6 repelling beads joined by 12 springs

Classical beads a to f move in a plane. Each of the springs ab, ac, ad, af, bc, bd, be, bf, cd, ce, de, ef has the energy r²/2, and each of the 15 pairs of beads adds −ln r, r being their distance. Springs can cross. Enclose the lowest energy E₀.

Bounds are rounded outwards (lower ones down, upper ones up), the best c down, and energies in other dimensions up. Unless stated otherwise, gaps come from the printed bounds, and shares of the gap are rounded so that they add up.

For any w > 0, −ln r ≥ m(w) − wr²/2 with m = (1 + ln w)/2, and equality at w = 1/r². Giving each pair a weight w leaves Σ m(w) plus a quadratic form in the positions, with the matrix Ω = L − L(w), where L is the springs' graph Laplacian and L(w) that of the weights. So Ω ⪰ 0 proves E₀ ≥ Σ m(w).

Equal weights. The degrees are 4, 5, 4, 4, 4, 3, and det(λ − L) = λ(λ − 3)(λ − 4)(λ − 5)(λ − 6)². Its lowest nonzero root, 3, must cover the eigenvalue 6w of L(w), so w = 0.5 and E₀ ≥ 2.30.

Paths. There are 12, 3 pairs at graph distances D = 1, 2. Try w = c/D². By Cauchy–Schwarz a pair's r² is at most D times the sum of r² along a shortest path, so it loads each spring there by c/D, shared equally among such paths. The loads, divided by c, are
af ef: 1 + (11/12)/2 = 1.4583
bf: 1 + (2/3)/2 = 1.3333
ac ad ce de: 1 + (7/12)/2 = 1.2917
bc bd: 1 + (1/3)/2 = 1.1667
ab be: 1 + (1/4)/2 = 1.125
cd: 1
Loads up to 1 keep Ω ⪰ 0, so c ≈ 0.6857. The unrounded c gives m ≈ 0.3114, −0.3818 and E₀ ≥ 2.59. Testing Ω directly allows c = 0.8, for 3.74.

Free weights. E is convex in the Gram matrix of the beads, so its minimum in 5 dimensions is easy to find, and its unrounded distances give the best w, here rounded down.
pairs | D | r | w | m | r in 2D
ab be | 1 | 0.934 | 1.14 | 0.5655 | 0.82
ac ad ce de | 1 | 1.181 | 0.716 | 0.3330 | 0.99–1.48
af ef | 1 | 1.312 | 0.58 | 0.2276 | 1.35
bc bd | 1 | 1.053 | 0.901 | 0.4479 | 1.02
bf | 1 | 1.082 | 0.854 | 0.4211 | 1.01
cd | 1 | 0.916 | 1.19 | 0.5870 | 0.75
ae | 2 | 1.543 | 0.42 | 0.0662 | 1.64
cf df | 2 | 1.880 | 0.282 | −0.1329 | 1.99
Ω has the diagonal 0.428, 0.064, 0.195, 0.195, 0.428, 0.422, and exact elimination finds only the positive pivots 0.428, 0.02, 0.005, 0.004, 0.006. So E₀ ≥ 4.62. Weights of 14 digits (<0.01 s) give 4.63, and with the best of 150 descents in 2D,
4.63 ≤ E₀ ≤ 4.91.

Relative to the spring energy, which the virial theorem fixes at 7.5, the gap is 35% with equal weights, 31% with paths, 16% with the best c and 3.7% with free weights. The relaxed optimum spans 4 dimensions (numerically), with Σx² = 2.27, 1.19, 0.420, 0.194 along its principal axes. The trial has Σx² = 2.65, 1.62. Of the gap, from unrounded values, 1.5% is the quadratic form Ω, and the tangents lose 98.5%, led by the rows of ac (66.7%), cd (13.2%) and ab (11.5%). The best energies found in 1D (7.25) and in 3D (4.68) obey the same bound.